Eight strictly correlated electrons in a dome-shaped dot

In the continuous plane, eight electrons have a density ρ ∝ (1 − r²/4) for r < 2. Pairs at distance d repel with w = exp(−d/5)/d. V is the least mean repulsion of any plan, a joint distribution of the 8 positions with density ρ.

Bounds on V are rounded outwards (lower ones down, upper ones up), and percentages come from the printed numbers unless stated otherwise.

A first bound uses only ∫r²ρ = 8·(4/3) = 32/3. As Σ_{i<j} d² = 8Σ|r_i|² − |Σr_i|², the mean d² of the 28 pairs is at most (2/7)·(32/3) ≈ 3.05, and since w is falling and convex in d², V is at least 28 times w at that d²: V ≥ 11.3.

Upper bounds. The mean number N(r) within r is 1, 2, … at r = 0.508, 0.732, 0.915, 1.08, 1.25, 1.41, 1.61. Cut ρ into 1600 thin annuli of equal weight, deal them into 200 equally likely configurations, optimize each one's angles and rotate it at random. Placing electrons at N(r) = t, 1 + t, 2 + t, … for 0 < t < 1 gives V ≤ 14.7479, the zigzag t, 2 − t, 2 + t, 4 − t, 4 + t, … gives 14.6676, and annealing the deal gives 14.6473 (11 s).

Lower bounds. Suppose w ≥ g = u(r) + u(r′) + Σ_{l≤L} K_l(r, r′) cos lθ at all radii and mutual angles θ, where each kernel K_l is positive semidefinite. Summed over all pairs and self-pairs, its term is a sum of squared multipole moments, which average at least those of ρ (zero for l > 0). So V ≥ 7∫ρu + ½∬ρρK₀ − ½Σ∫ρK_l(r, r). A semidefinite program finds g in 18 radial splines, and interval arithmetic checks it everywhere, lowering it slightly where needed. Gaps to the best plan are relative to its repulsion:
L | unknowns | V ≥ | gap | time | g at r = r′ = 1.1
0 | 171 | 9.7537 | 33% | 5 s | 0.293
1 | 342 | 13.1520 | 10% | 7 s | 0.466 + 0.244 cos θ
2 | 513 | 14.2413 | 2.8% | 7 s | 0.567 + 0.383 cos θ + 0.109 cos 2θ
3 | 684 | 14.5658 | 0.56% | 8 s | 0.629 + 0.476 cos θ + 0.178 cos 2θ + 0.050 cos 3θ
4 | 855 | 14.6285 | 0.13% | 9 s | 0.664 + 0.531 cos θ + 0.221 cos 2θ + 0.080 cos 3θ + 0.019 cos 4θ
6 | 1197 | 14.6306 | 0.11% | 11 s | 0.665 + 0.534 cos θ + 0.223 cos 2θ + 0.082 cos 3θ + 0.020 cos 4θ
Terms of g under 0.0005 in size are left out.

So 14.6306 ≤ V ≤ 14.6473. What follows is uncertified. In the best plan, multipole fluctuations account for 8% of the unrounded gap (l = 0), 16% (l = 1), 7% (l = 2), 5% (l = 3), 4% (l = 4) and 3% (l = 6). The rest is any other l, w − g on the plan's pairs, and discretization.

The bound's derivative approximates the Kantorovich potential v = δV/δρ; a trap −v would balance the repulsion. The last three columns are averages over the best plan, for an electron at r and for the count within r:
r | N(r) | ρ | v − v(1.8) | outward force | distance to nearest neighbour | count's variance
0.22 | 0.19 | 1.3 | 3.18 | 0.68 | 0.89 | 0.15
0.39 | 0.60 | 1.2 | 3.02 | 1.1 | 0.95 | 0.24
0.6 | 1.38 | 1.2 | 2.72 | 1.8 | 0.97 | 0.25
0.75 | 2.09 | 1.1 | 2.43 | 2.3 | 0.94 | 0.24
0.89 | 2.85 | 1.0 | 2.10 | 2.4 | 0.95 | 0.50
1 | 3.50 | 0.95 | 1.83 | 2.5 | 1.0 | 0.61
1.1 | 4.11 | 0.89 | 1.57 | 2.6 | 1.0 | 0.19
1.3 | 5.33 | 0.74 | 1.07 | 2.5 | 1.0 | 1.32
1.4 | 5.92 | 0.65 | 0.825 | 2.3 | 1.1 | 0.70
1.5 | 6.47 | 0.56 | 0.598 | 2.2 | 1.1 | 0.32
1.7 | 7.38 | 0.35 | 0.187 | 1.9 | 1.2 | 0.29
1.8 | 7.71 | 0.24 | 0 | 1.8 | 1.2 | 0.21

How closely the rounded series for g follow w at r = r′ = 1.1 (rounded and not yet lowered, they can slightly exceed it):
θ | w | L = 1 | L = 2 | L = 4 | L = 6
15° | 3.288 | 0.702 | 1.031 | 1.434 | 1.442
30° | 1.567 | 0.677 | 0.953 | 1.225 | 1.229
45° | 1.004 | 0.639 | 0.838 | 0.964 | 0.965
60° | 0.730 | 0.588 | 0.704 | 0.730 | 0.729
75° | 0.571 | 0.529 | 0.572 | 0.563 | 0.562
90° | 0.471 | 0.466 | 0.458 | 0.462 | 0.462
105° | 0.404 | 0.403 | 0.373 | 0.401 | 0.402
120° | 0.359 | 0.344 | 0.321 | 0.359 | 0.359
150° | 0.308 | 0.255 | 0.290 | 0.305 | 0.304
180° | 0.293 | 0.222 | 0.293 | 0.293 | 0.292

Each program's dual is a relaxed pair distribution. In any plan 8 + 2⟨Σ_{i<j} cos lθ⟩ is a mean square, but these distributions need to keep it nonnegative only for l ≤ L:
l | L = 1 | L = 2 | L = 4 | L = 6 | plan
1 | 0.3 | 0.2 | 0.03 | 0.04 | 0.03
2 | −42 | 1.6 | 1.6 | 1.7 | 1.9
3 | 29 | −31 | 1.6 | 1.8 | 0.7
4 | 44 | 34 | 0.5 | 0.5 | 1.4
5 | −19 | 9 | 1.8 | 4 | 2.0
6 | −13 | 32 | 24 | 23 | 23

Some of the plan's configurations, as radii and angles from the outermost, with their repulsion before rounding:
1.9 at 0°, 1.2 at 169°, 1.2 at 283°, 1.1 at 111°, 1.1 at 227°, 1.0 at 53°, 0.71 at 340°, 0.16 at 166°: repulsion 15.0
1.8 at 0°, 1.6 at 80°, 1.2 at 251°, 1.2 at 186°, 0.92 at 313°, 0.85 at 126°, 0.69 at 37°, 0.28 at 225°: repulsion 14.5
1.7 at 0°, 1.6 at 79°, 1.3 at 251°, 1.3 at 183°, 0.89 at 311°, 0.82 at 125°, 0.64 at 35°, 0.36 at 224°: repulsion 14.5
1.6 at 0°, 1.5 at 74°, 1.4 at 249°, 1.3 at 179°, 0.92 at 307°, 0.80 at 124°, 0.57 at 30°, 0.42 at 224°: repulsion 14.5
1.6 at 0°, 1.5 at 113°, 1.4 at 289°, 1.4 at 184°, 0.95 at 56°, 0.79 at 237°, 0.50 at 335°, 0.48 at 138°: repulsion 14.6